A ground-state mean from energy bounds: an Ising model with transverse fields on some sites on a tree of six sites

Each site has a spin ½ with Pauli matrices X, Y, Z, and a string is a product of these. Enclose ⟨O⟩ in any ground state, for
  (a) H = −2Z₁Z₂ + Z₂Z₃ − Z₃Z₄ + Z₄Z₅ + Z₄Z₆ − X₁ − 4X₄ − 2X₅
    O = X₄
  (b) H = −4Z₁Z₂ − 3Z₂Z₃ − 4Z₃Z₄ − 4Z₄Z₅ − 4Z₄Z₆ − X₃ − 2X₄ − 2X₆
    O = X₃ + X₄ + X₆
  (c) H = −2Z₁Z₂ − 2Z₂Z₃ − 2Z₃Z₄ − 2Z₄Z₅ − 2Z₄Z₆ − 2X₂ − X₃
    O = Z₁Z₂ + Z₂Z₃ + Z₃Z₄ + Z₄Z₅ + Z₄Z₆

Bounds are rounded outwards (lower ones down, upper ones up). Percentages come from the rounded numbers as printed.

(a) For an upper bound, take these blocks side by side (unnormalized, with Z = 1 on ↑):
  4|↑↑↓⟩ + |↓↑↓⟩ on sites 1, 2 and 3, with ⟨X₁⟩ = 8/17, ⟨Z₃⟩ = ⟨Z₂Z₃⟩ = −1, ⟨Z₁Z₂⟩ = 15/17
  2|↑↑↑⟩ + 2|↑↓↑⟩ + 4|↓↑↑⟩ + 3|↓↓↑⟩ on sites 4, 5 and 6, with ⟨X₄⟩ = 28/33, ⟨Z₄⟩ = ⟨Z₄Z₆⟩ = −17/33, ⟨X₅⟩ = 32/33, ⟨Z₄Z₅⟩ = −7/33
A term's mean is the product of its parts' means in the blocks. This gives ⟨H⟩ = −2·(15/17) − 1 − (−1)·(−17/33) − 7/33 − 17/33 − 8/17 − 4·(28/33) − 2·(32/33) = −5504/561 ≤ −9.8110.

If K = H + λO has ⟨K⟩ ≥ L in every state, then in a ground state λ⟨O⟩ is at least L minus the trial energy.

For λ = 3/2, K = −2Z₁Z₂ + Z₂Z₃ − Z₃Z₄ + Z₄Z₅ + Z₄Z₆ − X₁ − (5/2)X₄ − 2X₅. On any set of mutually anticommuting strings P, Σ⟨P⟩² ≤ 1, because the operator Σ⟨P⟩P has the mean Σ⟨P⟩² and squares to that same number. These inequalities can be added with weights. The weighted sets
  4 × {Z₁Z₂, X₁}
  2 × {Z₂Z₃}
  3 × {Z₃Z₄, X₄}
  4 × {Z₄Z₅, X₅}
  3 × {Z₄Z₆, X₄}
add up to 4⟨Z₁Z₂⟩² + 2⟨Z₂Z₃⟩² + 3⟨Z₃Z₄⟩² + 4⟨Z₄Z₅⟩² + 3⟨Z₄Z₆⟩² + 4⟨X₁⟩² + 6⟨X₄⟩² + 4⟨X₅⟩² ≤ 16. By Cauchy–Schwarz, with each squared coupling divided by its coefficient in that sum,
  ⟨K⟩² ≤ 16·(4/4 + 1/2 + 1/3 + 1/4 + 1/3 + 1/4 + (25/4)/6 + 4/4) = 226/3,
so ⟨O⟩ ≥ (−√(226/3) + 9.811)/(3/2) ≥ 0.754.

For λ = −3, K = −2Z₁Z₂ + Z₂Z₃ − Z₃Z₄ + Z₄Z₅ + Z₄Z₆ − X₁ − 7X₄ − 2X₅. The weighted sets
  2 × {Z₁Z₂, X₁}
  1 × {Z₂Z₃}
  3 × {Z₃Z₄, X₄}
  1 × {Z₄Z₅, X₄}
  2 × {Z₄Z₅, X₅}
  3 × {Z₄Z₆, X₄}
add up to 2⟨Z₁Z₂⟩² + ⟨Z₂Z₃⟩² + 3⟨Z₃Z₄⟩² + 3⟨Z₄Z₅⟩² + 3⟨Z₄Z₆⟩² + 2⟨X₁⟩² + 7⟨X₄⟩² + 2⟨X₅⟩² ≤ 12. By Cauchy–Schwarz,
  ⟨K⟩² ≤ 12·(4/2 + 1 + 1/3 + 1/3 + 1/3 + 1/2 + 49/7 + 4/2) = 162,
so ⟨O⟩ ≤ (√162 − 9.811)/3 ≤ 0.973.

Hence 0.754 ≤ ⟨O⟩ ≤ 0.973, which is 11% of [−1, 1]. Numerically (uncertified) ⟨O⟩ ≈ 0.873.

(b) For an upper bound, start from the uniform mixture with Z₁Z₂ = Z₂Z₃ = Z₃Z₄ = Z₄Z₅ = Z₄Z₆ = 1. With c = cos θ and s = sin θ, U = exp(iθG/2) has U†PU = cP + i·sPG if P anticommutes with G. Apply U in turn for
  G = Z₄Y₆, c₁ = 15/17, s₁ = −8/17
  G = Y₄Z₅, c₂ = 40/41, s₂ = −9/41
Only products of the fixed strings have nonzero means in the starting state, so ⟨Z₁Z₂⟩ = ⟨Z₂Z₃⟩ = 1, ⟨Z₃Z₄⟩ = ⟨Z₄Z₅⟩ = c₂ = 40/41, ⟨Z₄Z₆⟩ = c₁c₂ = 600/697, ⟨X₃⟩ = 0, ⟨X₄⟩ = −s₂ = 9/41, ⟨X₆⟩ = −s₁ = 8/17. This gives ⟨H⟩ = −4 − 3 − 4·(40/41) − 4·(40/41) − 4·(600/697) − 2·(9/41) − 2·(8/17) ≤ −19.6284.

For λ = 1, K = −4Z₁Z₂ − 3Z₂Z₃ − 4Z₃Z₄ − 4Z₄Z₅ − 4Z₄Z₆ − X₄ − X₆. The weighted sets
  4 × {Z₁Z₂}
  3 × {Z₂Z₃}
  4 × {Z₃Z₄, X₄}
  4 × {Z₄Z₅, X₄}
  4 × {Z₄Z₆, X₆}
add up to 4⟨Z₁Z₂⟩² + 3⟨Z₂Z₃⟩² + 4⟨Z₃Z₄⟩² + 4⟨Z₄Z₅⟩² + 4⟨Z₄Z₆⟩² + 8⟨X₄⟩² + 4⟨X₆⟩² ≤ 19. By Cauchy–Schwarz,
  ⟨K⟩² ≤ 19·(16/4 + 9/3 + 16/4 + 16/4 + 16/4 + 1/8 + 1/4) = 2945/8,
so ⟨O⟩ ≥ (−√(2945/8) + 19.6284) ≥ 0.441.

For λ = −1, K = −4Z₁Z₂ − 3Z₂Z₃ − 4Z₃Z₄ − 4Z₄Z₅ − 4Z₄Z₆ − 2X₃ − 3X₄ − 3X₆. The weighted sets
  5 × {Z₁Z₂}
  4 × {Z₂Z₃, X₃}
  2 × {Z₃Z₄, X₃}
  3 × {Z₃Z₄, X₄}
  5 × {Z₄Z₅, X₄}
  6 × {Z₄Z₆, X₆}
add up to 5⟨Z₁Z₂⟩² + 4⟨Z₂Z₃⟩² + 5⟨Z₃Z₄⟩² + 5⟨Z₄Z₅⟩² + 6⟨Z₄Z₆⟩² + 6⟨X₃⟩² + 8⟨X₄⟩² + 6⟨X₆⟩² ≤ 25. By Cauchy–Schwarz,
  ⟨K⟩² ≤ 25·(16/5 + 9/4 + 16/5 + 16/5 + 16/6 + 4/6 + 9/8 + 9/6) = 10685/24,
so ⟨O⟩ ≤ (√(10685/24) − 19.6284) ≤ 1.472.

Hence 0.441 ≤ ⟨O⟩ ≤ 1.472, which is 17% of [−3, 3]. Numerically ⟨O⟩ ≈ 0.778.

(c) For an upper bound, take these blocks side by side:
  |↓↑⟩ + 4|↓↓⟩ on sites 1 and 2, with ⟨X₂⟩ = 8/17, ⟨Z₂⟩ = −15/17, ⟨Z₁Z₂⟩ = 15/17
  |↑↓⟩ + 7|↓↓⟩ on sites 3 and 4, with ⟨X₃⟩ = 7/25, ⟨Z₃⟩ = −24/25, ⟨Z₄⟩ = −1, ⟨Z₃Z₄⟩ = 24/25
  |↓⟩ on site 5, with ⟨Z₅⟩ = −1
  |↓⟩ on site 6, with ⟨Z₆⟩ = −1
This gives ⟨H⟩ = −2·(15/17) − 2·(−15/17)·(−24/25) − 2·(24/25) − 2·(−1)·(−1) − 2·(−1)·(−1) − 2·(8/17) − 7/25 = −53/5 = −10.6.

For λ = 1/2, K = −(3/2)Z₁Z₂ − (3/2)Z₂Z₃ − (3/2)Z₃Z₄ − (3/2)Z₄Z₅ − (3/2)Z₄Z₆ − 2X₂ − X₃. The weighted sets
  5 × {Z₁Z₂, X₂}
  5 × {Z₂Z₃, X₂}
  5 × {Z₃Z₄, X₃}
  4 × {Z₄Z₅}
  4 × {Z₄Z₆}
add up to 5⟨Z₁Z₂⟩² + 5⟨Z₂Z₃⟩² + 5⟨Z₃Z₄⟩² + 4⟨Z₄Z₅⟩² + 4⟨Z₄Z₆⟩² + 10⟨X₂⟩² + 5⟨X₃⟩² ≤ 23. By Cauchy–Schwarz,
  ⟨K⟩² ≤ 23·((9/4)/5 + (9/4)/5 + (9/4)/5 + (9/4)/4 + (9/4)/4 + 4/10 + 1/5) = 2829/40,
so ⟨O⟩ ≥ (−√(2829/40) + 10.6)/(1/2) ≥ 4.380.

For λ = −3/2, K = −(7/2)Z₁Z₂ − (7/2)Z₂Z₃ − (7/2)Z₃Z₄ − (7/2)Z₄Z₅ − (7/2)Z₄Z₆ − 2X₂ − X₃. The weighted sets
  1 × {Z₁Z₂, X₂}
  1 × {Z₂Z₃, X₂}
  1 × {Z₃Z₄, X₃}
  1 × {Z₄Z₅}
  1 × {Z₄Z₆}
add up to ⟨Z₁Z₂⟩² + ⟨Z₂Z₃⟩² + ⟨Z₃Z₄⟩² + ⟨Z₄Z₅⟩² + ⟨Z₄Z₆⟩² + 2⟨X₂⟩² + ⟨X₃⟩² ≤ 5. By Cauchy–Schwarz,
  ⟨K⟩² ≤ 5·((49/4)/1 + (49/4)/1 + (49/4)/1 + (49/4)/1 + (49/4)/1 + 4/2 + 1) = 1285/4,
so ⟨O⟩ ≤ (√(1285/4) − 10.6)/(3/2) ≤ 4.883.

Hence 4.380 ≤ ⟨O⟩ ≤ 4.883, which is 5.0% of [−5, 5]. Numerically ⟨O⟩ ≈ 4.713.